Which orbitals give the best lower bound from a few operators: 6 electrons in 5 orbitals of the molecule [O]=[GaH] with its O–Ga–H angle at 95°

The molecule GaHO (SMILES [O]=[GaH]), with its O–Ga–H angle set to 95°. It lies in the xy plane. Bond lengths in Å: O–Ga 1.62. We keep 6 electrons in 5 localized RHF/def2-SVP orbitals, and freeze the other 34. Filled in the mean field: 1 = sp(O), 2 = pz(O), 3 = π(O–Ga). Empty: 4 = pz(Ga), 5 = π*(O–Ga).

Let a_p and b_p remove an up and a down electron from orbital p, and E_pq = a_p†a_q + b_p†b_q. Then H = Σ h_pq E_pq + ½ Σ (pq|rs) (E_pq E_rs − δ_qr E_ps) is defined by these rounded integrals, with h_pq = h_qp and (pq|rs) = (qp|rs) = (rs|pq). Any others are set to zero. That can drop small repulsion integrals, apart from their mean field, which we add to h. With that and the rounding, this H is only a model of the active space. Energies are in millihartree.
h11 = −3753, h22 = −3332, h33 = −2889, h44 = −1629, h55 = −2056, h13 = −15, h15 = 49, h24 = 593, h35 = −866
(11|11) = 864, (11|22) = 648, (11|33) = 528, (11|44) = 292, (11|55) = 402, (22|22) = 668, (22|33) = 509, (22|44) = 319, (22|55) = 391, (33|33) = 488, (33|44) = 301, (33|55) = 396, (44|44) = 316, (44|55) = 295, (55|55) = 376
(12|12) = 65, (13|13) = 45, (14|14) = 14, (15|15) = 32, (23|23) = 25, (24|24) = 64, (25|25) = 13, (34|34) = 15, (35|35) = 136, (45|45) = 17
(11|13) = −2, (11|15) = −17, (11|24) = −156, (11|35) = 216, (22|15) = −10, (22|24) = −143, (22|35) = 177, (33|13) = 3, (33|15) = −5, (33|24) = −84, (33|35) = 130, (44|15) = −4, (44|24) = −4, (44|35) = 8, (55|13) = −3, (55|15) = −10, (55|24) = −43, (55|35) = 46
(12|14) = −28, (12|23) = 4, (12|25) = −2, (12|34) = −4, (13|15) = 36, (13|35) = 4, (14|34) = 4, (15|24) = 2, (15|35) = 2, (23|25) = 14, (23|34) = −3, (23|45) = −11, (24|35) = −73, (25|34) = −8, (34|45) = −9

E₀ is the lowest energy of this finite-basis H for 6 electrons with total spin 0. ⟨H⟩ is linear in the moments γ_pq = ⟨E_pq⟩ and Γ(pq|rs) = ⟨E_pq E_rs⟩ − δ_qr γ_ps, the spin-free one- and two-electron reduced density matrices (RDMs). As H is real, we can take the state to be real, with γ_pq = γ_qp and Γ(pq|rs) = Γ(rs|pq) = Γ(qp|sr). Minimizing ⟨H⟩ over all values of the moments that meet a chosen set of necessary conditions is a semidefinite program, and gives a lower bound (the variational 2-RDM method, or bootstrap).

Our operators are the excitations E_pq, the triplet excitations M_pq = √6 b_p†a_q, the singlet pairs S_pq = b_q a_p + b_p a_q, the triplet pairs T_pq = √6 a_q a_p, the hole pairs S† and T†, and c_p = √2 a_p and c†. The square roots only clear fractions. Averaging a state over all directions of its spin leaves γ and Γ unchanged, so we always do so, for trial states too. Then γ and Γ determine the averages of our operators' products. Normal ordering gives
⟨E_pq†E_rs⟩ = δ_pr γ_qs + Γ(qp|rs)
⟨M_pq†M_rs⟩ = 3δ_pr γ_qs − Γ(qp|rs) − 2Γ(qs|rp)
⟨S_pq†S_rs⟩ = Γ(pr|qs) + Γ(ps|qr)

The N-representability conditions that we impose are:
- Sum rules, two for the number of electrons and one for the total spin: Σ γ_pp = 6, Σ_r Γ(pq|rr) = 5γ_pq and Σ_r Γ(pr|rq) = −γ_pq.
- Box bounds: 0 ≤ γ_pp ≤ 2, 0 ≤ Γ(pp|qq) ≤ 4, and any other γ is within ±1 and Γ within ±2.
- ⟨A†A⟩ ≥ 0 for each single operator A above.
- The square O†O has ⟨O†O⟩ ≥ 0 for every real combination O of the operators in a chosen basis, so that their moment matrix ⟨A†B⟩ is positive semidefinite. It has a block for each type of operator, and the constant 1 counts as type E. Complete blocks give the P (S, T), Q (S†, T†) and G (E, M) conditions.

This H is small enough to diagonalize, so we do that first. To make a trial state, we take the main kets of the exact lowest state, and optimize and round their amplitudes. This trial state, which we don't normalize, gives an upper bound. In its kets, pq creates the singlet pair a_p†b_q† + a_q†b_p†, and pp creates a_p†b_p†.
ψ = 200|11 22 33⟩ − 36|11 22 55⟩ − 15|11 33 44⟩ + 14|11 24 35⟩ + 13|11 24 33⟩ + 6|11 24 55⟩ − 4|11 22 35⟩ − 4|11 22 44⟩ − 4|11 23 45⟩ − 4|11 35 44⟩ − 4|22 33 55⟩ − 3|11 33 55⟩ + |11 44 55⟩ − |22 33 44⟩
Its energy is U ≈ −11510.901, and its correlation energy, counted from its first ket, is 53. The orbitals hold 2.00, 1.95, 1.91, 0.05 and 0.09 electrons. By the gap we mean U minus the lower bound, and by a gain or loss a rise or fall of the lower bound. We also solve with complete blocks beforehand, and use that bound and E₀ to judge our progress and decide when to stop.

We start with these operators in the basis:
Complete blocks: S†, T†
The bound is then −11651.9.

A complete block is the same condition in any orbitals, but a few operators are not, and nor are the box bounds. We add up to 9 operators in these orbitals, and then start again in atom-centred orbitals that span the same space. To set that budget, we made a first run in each set of orbitals, not shown here. Each could go past 9 operators while its gap was still large, but had to stop once it had 21 or more. They added 10 and 9 respectively. We took the smallest number, but at least 9. At each step we look for single operators or small groups that would rule out the current minimizer, and shortlist them, mainly by cheap estimates that use ψ. We try each candidate by solving again, and keep the one that raises the bound most per operator. Those that we show or work through are picked afterwards: the winner, and a sample that favours large gains and violations. Choices are made before rounding, and ties or very near ties are broken arbitrarily. Gains, losses and computed bounds follow from the rounded gaps, so a very small gain or loss shows as zero. Moments, matrix entries, weights and other diagnostics are each rounded from unrounded values, so they can disagree in the last digits, or show as zero when small. Numbers are computed in floating point unless they are called proved. Proved bounds are rounded outwards, and the windows between them come from the printed numbers, as do percentages. By the minimizer we mean the optimal moments, taken near their analytic centre if they aren't unique.

The dual solution is a certificate: it writes ⟨H⟩ as the bound plus nonnegative terms, such as weighted squares. A term's slack is its value in ψ, so the slacks add up to the gap and show where the bound, or ψ, falls short. In a tight certificate, an operator's square can therefore have a large weight only if the operator nearly annihilates ψ. A certificate's split into squares isn't unique, so squares that we quote in different places can come from different splits. If a square averages to −v at the minimizer, forcing it up to zero should raise the bound by about kv²/2, where k is its stiffness. A new operator often gains more than that, since it allows other squares too. One extra solve gives the stiffness of every square: 1/k = gᵀ(∇²Φ)⁻¹g, where g is the gradient of that average with respect to the independent moments, and Φ = −μ Σ log det is the interior-point solver's barrier, summed over the blocks and scalar inequalities, at the central path's point with μ = gap/200. These estimates can be a poor guide, so we leave them out of a step's table, or its set of worked examples, if that has an estimate far above the gap.

Step 1. The gap is 141.0. We try 22 candidates, and show 9.
Slack in each block or other part of the certificate, leaving out any that rounds to zero: single operators 2, S† 82, T† 57.
add | lowest eigenvector of the enlarged matrix | eigenvalue −v | eigenvector's square in ψ | k | kv²/2 | gain
E24, E35, E42, E53 | 0.7 E35 − 0.5 E24 + 0.4 E53 − 0.4 E42 | −0.63 | 0.22 | 240 | 48 | 62.3
E24, E44, E53 | 0.7 E24 + 0.5 E44 − 0.4 E53 | −0.43 | 0.21 | 210 | 19 | 22.0
E25, E54 | 0.7 E54 − 0.7 E25 | −0.42 | 0.027 | 84 | 7.4 | 7.6
E45, E54 | 0.7 E45 + 0.7 E54 | −1.6 | 0.07 | 26 | 33 | 12.5
M24, M44 | 0.8 M24 − 0.6 M44 | −0.43 | 0.019 | 15 | 1.4 | 2.2
M45, M52 | M45 + 0.3 M52 | −0.41 | 0.64 | 25 | 2.1 | 5.5
M45, M54 | 0.7 M45 − 0.7 M54 | −4.8 | 0.18 | 4.1 | 47 | 13.3
S22, S44 | S44 + 0.2 S22 | −0.22 | 0.12 | 72 | 1.7 | 2.9
S44, S55 | 0.7 S44 + 0.7 S55 | −3.1 | 0.09 | 9.3 | 45 | 13.3
We keep E24, E35, E42 and E53. To see why E35 and E42 go together, note that E35|11 24 35⟩ = 2 E42|11 22 33⟩ and E35|11 23 45⟩ = −E42|11 22 33⟩. In ψ, |11 24 35⟩, |11 23 45⟩ and |11 22 33⟩ have amplitudes 14, −4 and 200, so they cancel in E35 − 0.16 E42. Its square averages to 0.072 in ψ, against 0.11 for E35 alone. The new certificate has E42 in the square of E35 − 0.46 E24 − 0.34 E42 + 0.34 E53, with weight 107, and its cross terms with E42 supply −73 of the coefficient −146 of Γ(24|35) in ⟨H⟩.

Step 2. The gap is 78.7. We try 22 candidates.
As a check, we then solve for each operator not yet in block E, with these gains: the constant → 7.3; E11 → 7.4; E12 → 0.0; E13 → 0.2; E14 → 0.0; E15 → 0.0; E21 → 0.0; E22 → 12.3; E23 → 0.0; E25 → 0.0; E31 → 0.2; E32 → 0.0; E33 → 8.4; E34 → 0.0; E41 → 0.0; E43 → 0.0; E44 → 29.8; E45 → 0.0; E51 → 0.1; E52 → 0.0; E54 → 0.0; E55 → 3.9.
The best of these is also the best of our candidates. We keep E44, which counts the electrons in pz(Ga). The new certificate has E44 in the square of E35 − 0.51 E24 + 0.33 E53 − 0.32 E44 + …, with weight 138.

Step 3. The gap is 48.9. We try 23 candidates, and show 8.
Terms with most slack, taking at most one from each block: the square of S35† − 0.51 S55† − 0.37 S44† − 0.2 S24† + … with weight 21 has 30; the square of E35 − 0.51 E24 + 0.33 E53 − 0.32 E44 + … with weight 138 has 9.
(a) The minimizer has Γ(33|35) = −0.31 (−0.02 in ψ; coefficient 260 in ⟨H⟩, counting every term with this moment) and Γ(24|35) = 0.51 (0.29 in ψ; coefficient −146 in ⟨H⟩). For A = E35, B = E42, C = E33 and D = E53,
⟨A†A⟩ = γ55 + Γ(35|53) = 0.21
⟨A†B⟩ = Γ(24|35) = 0.51, ⟨B†B⟩ = γ22 + Γ(24|42) = 1.99
⟨A†C⟩ = γ35 + Γ(33|35) = −0.53, ⟨B†C⟩ = Γ(24|33) = 0.81, ⟨C†C⟩ = γ33 + Γ(33|33) = 3.70
⟨A†D⟩ = Γ(35|35) = −0.41, ⟨B†D⟩ = Γ(24|53) = −0.14, ⟨C†D⟩ = Γ(33|35) = −0.31, ⟨D†D⟩ = γ33 + Γ(35|53) = 1.95
So O = A − 0.3B + 0.2C + 0.2D has ⟨O†O⟩ = −0.17, against 0.19 in ψ.
Adding E33 would give the enlarged matrix the lowest eigenvalue −0.33, whose eigenvector's square has stiffness 200, which suggests a gain of 11. It gains 13.7.
(b) The minimizer has Γ(45|45) = −1.79 (0.01 in ψ; coefficient 17 in ⟨H⟩), γ44 = 0.15, γ55 = 0.13, Γ(44|55) = 0.08 and Γ(45|54) = −0.04. For O = M45 − M54,
⟨O†O⟩ = [3γ55 − 2Γ(44|55) − Γ(45|54)] + [3γ44 − 2Γ(44|55) − Γ(45|54)] + 6Γ(45|45) = 0.27 + 0.33 − 10.74 = −10.14, against 0.4 in ψ.
Adding M45 and M54 would give eigenvalue −5.1 and stiffness 3.5, so we expect 46. They gain 11.4.
Gains from other candidates: the constant → 12.3; E11 → 12.3; E22 → 13.7; M33 and M35 → 1.9; S35 and S44 → 2.5; S44 and S55 → 11.7.
We keep E33, which counts the electrons in π(O–Ga).

Step 4. The gap is 35.2. We try 22 candidates, and show 7.
Terms with most slack: the square of S35† − 0.77 S55† − 0.73 S44† − 0.53 S33† + … with weight 7.2 has 25.
(a) The minimizer has Γ(25|45) = 0.21 (0.00 in ψ; coefficient 0 in ⟨H⟩), γ44 = 0.09, γ55 = 0.10, Γ(22|55) = 0.14, Γ(25|52) = −0.08, Γ(44|55) = 0.12 and Γ(45|54) = 0.03. For O = M54 + 0.9 M25,
⟨O†O⟩ = [3γ44 − 2Γ(44|55) − Γ(45|54)] + 0.81[3γ55 − 2Γ(22|55) − Γ(25|52)] − 5.4Γ(25|45) = 0.00 + 0.08 − 1.13 = −1.05, against 0.13 in ψ.
Adding M25 and M54 would give eigenvalue −0.58 and stiffness 7.9, so we expect 1.3. They gain 1.1.
(b) The minimizer has Γ(45|45) = −1.76 (0.01 in ψ; coefficient 17 in ⟨H⟩). For O = E45 + E54,
⟨O†O⟩ = [γ55 + Γ(45|54)] + [γ44 + Γ(45|54)] + 2Γ(45|45) = 0.13 + 0.12 − 3.52 = −3.27, against 0.15 in ψ.
Adding E45 and E54 would give eigenvalue −1.6 and stiffness 32, so we expect 41, except that a gain can't exceed the gap. They gain 12.6, though neither helps alone.
(c) The minimizer has Γ(44|44) = 0 and Γ(55|55) = 0.01. For O = S44 + S55,
⟨O†O⟩ = 2Γ(44|44) + 2Γ(55|55) + 4Γ(45|45) = 0.00 + 0.02 − 7.04 = −7.02, against 0.19 in ψ.
Adding S44 and S55 would give eigenvalue −3.5 and stiffness 14, so we expect 86, except that a gain can't exceed the gap. They gain 14.2.
Gains from other candidates: E55 → 5.2; M25 and M45 → 0.0; M45 and M54 → 14.0; S24 and S55 → 1.1.
We keep S44 and S55. Since S55 takes an electron from the nearly empty π*(O–Ga), it nearly annihilates ψ, and its square averages to only 0.13 there. The new certificate has S55 in the square of S44 + 0.41 S55, with weight 6.4, and its cross terms with S55 supply 10 of the coefficient 17 of Γ(45|45) in ⟨H⟩.

Step 5. The gap is 21.02. We try 15 candidates, and show 6.
Terms with most slack: the square of S35† − 0.35 S33† − 0.26 S44† − 0.25 S22† + … with weight 24 has 8; the square of E35 − 0.64 E24 + 0.34 E53 − 0.32 E44 + … with weight 114 has 6.
(a) The minimizer has Γ(34|54) = 0.29 (0.00 in ψ; coefficient −18 in ⟨H⟩), Γ(33|55) = 0.05, Γ(35|53) = 0.05 and Γ(44|44) = 0.01. For O = S44 − 0.9 S35,
⟨O†O⟩ = 2Γ(44|44) + 0.81[Γ(33|55) + Γ(35|53)] − 3.6Γ(34|54) = 0.02 + 0.08 − 1.04 = −0.94, against 0.067 in ψ.
Adding S35 would give eigenvalue −0.58 and stiffness 110, so we expect 19. It gains 8.56.
(b) The minimizer has Γ(25|45) = −0.37 (0.00 in ψ; coefficient 0 in ⟨H⟩), Γ(22|44) = 0.10, Γ(24|42) = 0.09 and Γ(55|55) = 0.06. For O = S55 + 0.9 S24,
⟨O†O⟩ = 2Γ(55|55) + 0.81[Γ(22|44) + Γ(24|42)] + 3.6Γ(25|45) = 0.12 + 0.15 − 1.33 = −1.06, against 0.18 in ψ.
Adding S24 would give eigenvalue −0.60 and stiffness 24, so we expect 4.3. It gains 1.53.
(c) The minimizer has Γ(34|34) = −0.23 (−0.04 in ψ; coefficient 15 in ⟨H⟩), Γ(45|45) = −0.023 (0.009 in ψ; coefficient 17 in ⟨H⟩), Γ(35|35) = −0.40 (−0.33 in ψ; coefficient 136 in ⟨H⟩) and Γ(33|33) = 1.86. For O = S55 + 0.9 S44 + 0.3 S33,
⟨O†O⟩ = 2Γ(55|55) + 1.62Γ(44|44) + 0.18Γ(33|33) + 3.6Γ(45|45) + 1.2Γ(35|35) + 1.08Γ(34|34) = 0.12 + 0.02 + 0.33 − 0.08 − 0.48 − 0.25 = −0.34, against 0.088 in ψ.
Adding S33 would give eigenvalue −0.19 and stiffness 200, so we expect 3.6. It gains 1.24.
Gains from other candidates: the constant → 4.58; E11 → 4.38; E55 → 9.34.
We keep E55, which counts the electrons in π*(O–Ga).

With 9 operators added, the bound is −11522.58 and the gap is 11.68.

The sum-of-squares certificate for the conditions that we chose, rounded to rational numbers and verified in exact arithmetic, proves E₀ ≥ −11522.58. These are some of its main squares:
weight | operator | slack
144 | E35 − 0.68 E24 − 0.56 E44 + 0.32 E53 + … | 2.2
113 | S23† + 0.39 S25† − 0.08 S45† + … | 0.04
38 | T25† − 0.6 T34† + 0.54 T23† + 0.03 T45† + … | 0.3
Note that E35|11 22 55⟩ = E53|11 22 33⟩. These kets have amplitudes −36 and 200 in ψ, so they cancel in E35 + 0.18 E53. Its square averages to 0.059 in ψ, against 0.11 for E35 alone.
Note that S23†|11 24 35⟩ = S45†|11 22 33⟩ and S23†|11 23 45⟩ = −2 S45†|11 22 33⟩. In ψ, |11 24 35⟩, |11 23 45⟩ and |11 22 33⟩ have amplitudes 14, −4 and 200, so they cancel in S23† − 0.11 S45†. Its square averages to 0.0034 in ψ, against 0.025 for S23† alone.
Since T23† puts an electron into the nearly full pz(O), it nearly annihilates ψ, and its square averages to only 0.035 there.

With the trial state, we have proved −11522.58 ≤ E₀ ≤ −11510.90, a window of 11.68, or 22% of ψ's correlation energy. Our earlier diagonalization gave E₀ ≈ −11511.13, so the lower bound is off by 11.45 and the upper by 0.23.

Now take atom-centred orbitals. In terms of the first set of orbitals χ, they are:
1 = sp(O) ≈ χ1
2 = pz(O) ≈ 0.95χ2 − 0.32χ4
3 = p(O) ≈ 0.82χ3 + 0.58χ5
4 = sp(Ga) ≈ −0.58χ3 + 0.82χ5
5 = pz(Ga) ≈ 0.32χ2 + 0.95χ4
The integrals are rounded afresh, so E₀ may change a little:
h11 = −3754, h22 = −3516, h33 = −3428, h44 = −1514, h55 = −1444, h13 = 16, h14 = 27, h25 = −50, h34 = 102
(11|11) = 864, (11|22) = 706, (11|33) = 690, (11|44) = 241, (11|55) = 234, (22|22) = 780, (22|33) = 687, (22|44) = 259, (22|55) = 260, (33|33) = 748, (33|44) = 264, (33|55) = 256, (44|44) = 378, (44|55) = 294, (55|55) = 322
(12|12) = 77, (13|13) = 74, (14|14) = 2, (15|15) = 2, (23|23) = 38, (24|24) = 2, (25|25) = 5, (34|34) = 5, (35|35) = 4, (45|45) = 27
(11|13) = −12, (11|14) = −7, (11|25) = −15, (11|34) = 13, (22|13) = −6, (22|14) = −4, (22|25) = −11, (22|34) = 7, (33|13) = 2, (33|14) = −2, (33|25) = −10, (33|34) = 8, (44|13) = −10, (44|14) = −6, (44|34) = −2, (55|13) = −3, (55|14) = −2, (55|25) = 2, (55|34) = −3
(12|15) = −7, (12|23) = 4, (12|24) = −5, (12|35) = −3, (12|45) = 3, (13|14) = 6, (15|35) = 2, (15|45) = −2, (23|45) = −3, (25|34) = −3, (35|45) = −4

As before, we first diagonalize H, solve with complete blocks, and make a trial state:
ψ = 50|11 22 34⟩ − 44|11 22 33⟩ − 31|11 25 33⟩ − 22|11 22 44⟩ + 18|11 25 34⟩ − 8|11 33 55⟩ − 4|11 25 44⟩ + 2|11 23 45⟩ + 2|11 34 55⟩ + 2|22 33 44⟩
Its energy is U ≈ −11511.028, and its correlation energy, counted from the determinant of its most occupied natural orbitals, is 54. The orbitals hold 2.00, 1.69, 1.32, 0.68 and 0.31 electrons.

With the same starting basis, the bound is −11648.3.

Step 1. The gap is 137.3. We try 22 candidates, and show 10.
Slack by part: S† 76, T† 61.
(a) The minimizer has Γ(33|55) = 1.32 (0.50 in ψ), γ33 = 1.23, γ55 = 0.67, Γ(25|33) = 1.23, Γ(25|52) = 0.67, Γ(25|55) = 0.05, Γ(33|33) = 0.49 and Γ(55|55) = 0. For O = E55 − 0.9 E33 + 0.6 E25,
⟨O†O⟩ = [γ55 + Γ(55|55)] + 0.81[γ33 + Γ(33|33)] + 0.36[γ55 + Γ(25|52)] − 1.8Γ(33|55) + 1.2Γ(25|55) − 1.08Γ(25|33) = 0.67 + 1.39 + 0.48 − 2.38 + 0.06 − 1.33 = −1.11, against 0.37 in ψ.
Adding E25, E33 and E55 would give eigenvalue −0.50 and stiffness 560, so we expect 70. They gain 52.6.
(b) The minimizer has Γ(23|54) = 0.70 (0.00 in ψ; coefficient −6 in ⟨H⟩), Γ(24|53) = 0.70 (0.00 in ψ; coefficient 0 in ⟨H⟩), γ44 = 0.77, Γ(22|44) = 1.51, Γ(24|42) = −0.76 and Γ(35|53) = −0.65. For O = M24 + M35,
⟨O†O⟩ = [3γ44 − 2Γ(22|44) − Γ(24|42)] + [3γ55 − 2Γ(33|55) − Γ(35|53)] − 2[2Γ(23|54) + Γ(24|53)] = 0.05 + 0.02 − 4.20 = −4.13, against 0.31 in ψ.
Adding M24 and M35 would give eigenvalue −2.1 and stiffness 24, so we expect 53. They gain 11.6.
(c) The minimizer has Γ(23|54) = 0.70 (0.00 in ψ; coefficient −6 in ⟨H⟩) and Γ(35|45) = −0.70 (0.00 in ψ; coefficient −8 in ⟨H⟩). For A = M35, B = M24 and C = M54,
⟨A†A⟩ = 3γ55 − 2Γ(33|55) − Γ(35|53) = 0.02
⟨A†B⟩ = −2Γ(23|54) − Γ(24|53) = −2.10, ⟨B†B⟩ = 3γ44 − 2Γ(22|44) − Γ(24|42) = 0.05
⟨A†C⟩ = −3Γ(35|45) = 2.10, ⟨B†C⟩ = −Γ(24|45) − 2Γ(25|44) = −0.31, ⟨C†C⟩ = 3γ44 − 2Γ(44|55) − Γ(45|54) = 2.29
So O = A + 0.8B − 0.4C has ⟨O†O⟩ = −4.4, against 0.89 in ψ.
Adding M24, M35 and M54 would give eigenvalue −2.5 and stiffness 16, so we expect 50. They gain 11.7.
Gains from other candidates: E24 and E35 → 10.7; E24, E35 and E54 → 10.7; M35 and M54 → 9.9; S25 and S44 → 8.7; S25, S44 and S55 → 14.0; S34 and S55 → 10.2; S44 and S55 → 13.8.
We keep E25, E33 and E55. The new certificate has E33 in the square of E55 − 0.87 E33 + 0.81 E25, with weight 62.

Step 2. The gap is 84.7. We try 22 candidates, and show 6.
Slack by part: box bounds 2, single operators 8, E 11, S† 43, T† 21.
The off-diagonal moments that lower the minimizer's energy most, relative to ψ, are Γ(45|45) = −0.76 (0.00 in ψ; coefficient 27 in ⟨H⟩) and Γ(23|54) = 0.53 (0.00 in ψ; coefficient −6 in ⟨H⟩).
add | eigenvector | −v | in ψ | k | kv²/2 | gain
E22, E34, E44 | 0.6 E44 − 0.4 E22 − 0.3 E33 + 0.3 E55 + … | −0.50 | 0.11 | 240 | 30 | 46.3
E44 | 0.6 E33 − 0.5 E55 − 0.4 E44 − 0.4 E25 | −0.16 | 0.19 | 580 | 7.4 | 13.0
M35, M53, M54 | 0.7 M35 − 0.6 M54 − 0.4 M53 | −2.2 | 0.21 | 11 | 27 | 8.2
M35, M54 | 0.8 M35 − 0.6 M54 | −1.5 | 0.72 | 15 | 17 | 6.2
M45, M53, M54 | 0.6 M45 − 0.5 M54 − 0.5 M53 | −2.5 | 0.50 | 7.5 | 23 | 7.8
S44, S55 | 0.7 S44 + 0.7 S55 | −1.4 | 0.12 | 47 | 46 | 12.8
We keep E22, E34 and E44. The operator E22 − 2.5 E25 takes an electron from the antibonding combination of pz(O) and pz(Ga), φ2 − 2.5φ5 (where φ_p is orbital p), which holds only 0.05 electrons. So its square averages to only 0.60 in ψ, against 3.1 for E22 alone. The new certificate has E22 in the square of E44 − 0.89 E34 + 0.82 E55 + 0.8 E25 − 0.73 E22 + …, with weight 44, and its cross terms with E22 supply −51 of the coefficient −100 of γ25 in ⟨H⟩.

Step 3. The gap is 38.4. We try 22 candidates, and show 8.
Terms with most slack: the square of S44† + 0.6 S55† + 0.44 S11† + 0.2 S13† + … with weight 10 has 25; the square of E44 − 0.91 E34 + 0.84 E55 − 0.84 E33 + … with weight 44 has 7.
(a) The minimizer has Γ(45|45) = −0.95 (0.00 in ψ; coefficient 27 in ⟨H⟩), Γ(44|44) = 0.06 and Γ(55|55) = 0. For O = S44 + S55,
⟨O†O⟩ = 2Γ(44|44) + 2Γ(55|55) + 4Γ(45|45) = 0.12 + 0.00 − 3.80 = −3.68, against 0.22 in ψ.
Adding S44 and S55 gains 20.3.
(b) The minimizer has Γ(45|45) = −0.95 (0.00 in ψ; coefficient 27 in ⟨H⟩) and Γ(35|45) = −0.77 (0.00 in ψ; coefficient −8 in ⟨H⟩). For A = M45, B = M54 and C = M53,
⟨A†A⟩ = 3γ55 − 2Γ(44|55) − Γ(45|54) = 0.84
⟨A†B⟩ = −3Γ(45|45) = 2.86, ⟨B†B⟩ = 3γ44 − 2Γ(44|55) − Γ(45|54) = 1.80
⟨A†C⟩ = −3Γ(35|45) = 2.30, ⟨B†C⟩ = 3γ34 − 2Γ(34|55) − Γ(35|54) = −2.27, ⟨C†C⟩ = 3γ33 − 2Γ(33|55) − Γ(35|53) = 3.12
So O = A − 0.9B − 0.7C has ⟨O†O⟩ = −7.4, against 1.1 in ψ.
Adding M45, M53 and M54 gains 14.6.
(c) The minimizer has Γ(23|54) = 0.46 (0.00 in ψ; coefficient −6 in ⟨H⟩), Γ(24|53) = 0.46 (0.00 in ψ; coefficient 0 in ⟨H⟩), γ44 = 0.68, γ55 = 0.36, Γ(22|44) = 1.22, Γ(24|42) = −0.60, Γ(33|55) = 0.57 and Γ(35|53) = −0.29. For O = M24 + M35,
⟨O†O⟩ = [3γ44 − 2Γ(22|44) − Γ(24|42)] + [3γ55 − 2Γ(33|55) − Γ(35|53)] − 2[2Γ(23|54) + Γ(24|53)] = 0.20 + 0.23 − 2.76 = −2.33, against 0.31 in ψ.
Adding M24 and M35 gains 4.5.
Gains from other candidates: E45, E53 and E54 → 13.1; E45 and E54 → 9.8; M24 and M45 → 8.6; M42, M45 and M54 → 18.5; S34 and S55 → 7.7.
We keep S44 and S55.

Step 4. The gap is 18.13. We try 15 candidates, and show 5.
Slack by part: E 9.2, S 1.0, S† 5.9, T† 2.0.
Terms with most slack: the square of E44 − 0.8 E34 − 0.76 E33 + 0.7 E55 + … with weight 55 has 9.2; the square of S22† + 0.34 S33† + 0.29 S11† − 0.29 S25† + … with weight 18 has 1.9.
Off the diagonal, the energy is lowered most by Γ(35|45) = 0.34 (0.00 in ψ; coefficient −8 in ⟨H⟩), γ34 = −0.858 (−0.849 in ψ; coefficient 204 in ⟨H⟩) and Γ(45|45) = −0.05 (0.00 in ψ; coefficient 27 in ⟨H⟩).
add | eigenvector | −v | in ψ | k | kv²/2 | gain
E43 | 0.7 E44 + 0.3 E55 − 0.3 E33 + 0.3 E43 + … | −0.048 | 0.015 | 8300 | 10 | 9.51
E52 | 0.6 E55 + 0.5 E44 − 0.4 E34 − 0.2 E52 + … | −0.026 | 0.028 | 5900 | 2.0 | 3.94
S25 | 0.7 S44 + 0.5 S55 − 0.5 S25 | −0.20 | 0.17 | 73 | 1.5 | 1.54
S33 | 0.7 S55 + 0.7 S44 − 0.3 S33 | −0.15 | 0.059 | 110 | 1.2 | 1.16
S34 | 0.8 S55 − 0.5 S34 − 0.4 S44 | −0.31 | 0.13 | 8.7 | 0.42 | 0.42
We keep E43, which moves an electron from p(O) to sp(Ga). The operator E43 + 1.4 E44 takes an electron from the antibonding combination of p(O) and sp(Ga), φ3 + 1.4φ4, which holds only 0.09 electrons. So its square averages to only 0.40 in ψ, against 1.9 for E43 alone. The new certificate has E43 in the square of E44 − 0.84 E33 + 0.83 E55 + 0.38 E43 + …, with weight 85, and its cross terms with E43 supply 64 of the coefficient 204 of γ34 in ⟨H⟩.

With 9 operators added, the bound is −11519.65 and the gap is 8.62.

The sum-of-squares certificate for the conditions that we chose, rounded to rational numbers and verified in exact arithmetic, proves E₀ ≥ −11519.66. These are some of its main squares:
weight | operator | slack
90 | T23† − 0.4 T35† − 0.13 T24† + 0.11 T45† + … | 0.4
85 | E44 − 0.83 E33 + 0.83 E55 − 0.62 E34 + … | 2.2
29 | T24† − 0.6 T35† + 0.05 T15† − 0.03 T45† | 0.1

With the trial state, we have proved −11519.66 ≤ E₀ ≤ −11511.02, a window of 8.64, or 16% of ψ's correlation energy. Our earlier diagonalization gave E₀ ≈ −11511.84, so the lower bound is off by 7.82 and the upper by 0.82.

Each set of orbitals has its own trial state, and complete blocks would leave them gaps of 1.615 and 2.179. So to compare them, we give how far each gap is above that:
operators added, at most | localized orbitals | atom-centred orbitals
0 | 139.4 | 135.1
2 | 139.4 | 135.1
4 | 77.1 | 82.5
5 | 47.3 | 82.5
7 | 33.6 | 36.2
9 | 10.06 | 6.44